Critical couplings of the well (1 + r²)e^(−r²), from Birman–Schwinger traces

In the continuum in three dimensions, H = −∇² − g v(r) (ħ = 1, mass ½), with v(r) = (1 + r²)e^(−r²). Bound states with ℓ = 0 appear at couplings g₁ < g₂ < …. Bound the first two from the sums Tₙ = Σⱼ gⱼ⁻ⁿ, then repeat for ℓ = 1 and for ℓ = 2.

Bounds are rounded outwards (lower ones down, upper ones up). Percentages come from the printed numbers.

At zero energy the radial function is f, with f″ + 2f′/r = −g v f and f(0) = 1. It decays when the Jost function D(g) = f(∞) vanishes. Expanding f = Σ(−g)ⁿfₙ gives f₀ = 1 and fₙ₊₁(r) = ∫₀^r s v(s) [1 − s/r] fₙ(s) ds, and these nested integrals were enclosed with piecewise Taylor polynomials in 0.3 s. With D = Σ(−g)ⁿdₙ:

d₁ = ∫ r v dr = 1
d₂ ≈ 0.2011892, d₃ ≈ 0.01711026, d₄ ≈ 0.0008017573, d₅ ≈ 0.00002378366

Decimals are shown rounded, and later steps use unrounded values. D is the determinant Π(1 − g/gⱼ) of a positive kernel, so T₁ = d₁, T₂ = d₁T₁ − 2d₂, and so on by Newton's identities:

T₂ ≈ 1.000000 − 0.4023784 ≈ 0.5976216
T₃ ≈ 0.59762156 − 0.20118922 + 0.05133077 ≈ 0.4477631
T₄ ≈ 0.4477631 − 0.1202350 + 0.01711026 − 0.003207029 ≈ 0.3414313
T₅ ≈ 0.2608888

Positivity means Tₙ^(−1/n) < g₁ < Tₙ₋₁/Tₙ. By Bonferroni's inequalities, the first zero of D cut off at order n is a lower bound for odd n and an upper one for even n. A validated node count gives 1.30831736 < g₁ < 1.30831737, and brackets give each printed bound's relative error, from the middle of that interval.

n | Tₙ^(−1/n) | Tₙ₋₁/Tₙ | zero at order n
1 | 1.00 (24%) | none | 1.00 (24%)
2 | 1.293 (1.2%) | 1.68 (28%) | 1.388 (6.1%)
3 | 1.3071 (0.093%) | 1.335 (2.0%) | 1.3042 (0.31%)
4 | 1.30820 (0.0090%) | 1.3115 (0.24%) | 1.30848 (0.012%)
5 | 1.308304 (0.0010%) | 1.30873 (0.032%) | 1.3083130 (0.00033%)

Four traces also define a 2×2 Ritz problem, (T₁ − gT₂)(T₃ − gT₄) = (T₂ − gT₃)², or g² − 20.77079g + 25.48908 = 0. Its roots G₁ ≈ 1.30975 and G₂ ≈ 19.461 give g₁ ≤ 1.3098, 2.1 times closer than T₃/T₄, and g₂ ≤ 19.47. Taking G₂⁻⁴ ≈ 6.97×10⁻⁶ out of T₄ raises that trace's bound from 1.308200 to g₁ ≥ 1.308206, which removes 5.1% of its error. Taking G₁⁻² ≈ 0.58294 out of T₂ gives g₂ ≥ 8.25, which is 14% below the node count's g₂ ≈ 9.5646.

For ℓ = 1, the kernel is [1 − (s/r)³]/3:
d₁ = ∫ r v dr/3 = 1/3 ≈ 0.3333333
d₂ ≈ 0.03814834, d₃ ≈ 0.002214110, d₄ ≈ 0.00007773493
T₂ ≈ 0.11111111 − 0.07629669 ≈ 0.03481442
T₃ ≈ 0.011604808 − 0.012716114 + 0.006642329 ≈ 0.005531023
T₄ ≈ 0.0018436742 − 0.0013281126 + 0.0007380365 − 0.0003109397 ≈ 0.0009426584
Then g² − 54.65662g + 283.7640 = 0, so 5.707 ≤ g₁ ≤ 5.810 and, from T₂, 13.8 ≤ g₂ ≤ 48.9.

For ℓ = 2, the kernel is [1 − (s/r)⁵]/5:
d₁ = ∫ r v dr/5 = 1/5 = 0.2
d₂ ≈ 0.01585729, d₃ ≈ 0.0006923615, d₄ ≈ 0.00001928276
T₂ ≈ 0.040000000 − 0.031714587 ≈ 0.008285413
T₃ ≈ 0.00165708265 − 0.00317145868 + 0.00207708442 ≈ 0.0005627084
T₄ ≈ 0.00011254168 − 0.00013138423 + 0.00013847229 − 0.00007713104 ≈ 0.00004249870
Then g² − 108.1630g + 1237.187 = 0, so 12.38 ≤ g₁ ≤ 13.01 and, from T₃, 21.0 ≤ g₂ ≤ 95.2.

In these two cases node counts give g₁ ≈ 5.7221 and 12.504, and g₂ ≈ 18.102 and 28.931, so g₂/g₁ goes from 7.31 to 3.16 and 2.31. Bargmann's 1/T₁ now falls short of g₁ by 48% and 60%, and T₂^(−1/2) by 6.3% and 12%. These intervals don't order the second ℓ = 0 level and the first ℓ = 2 level, which the node count puts at g ≈ 9.5646 and 12.504.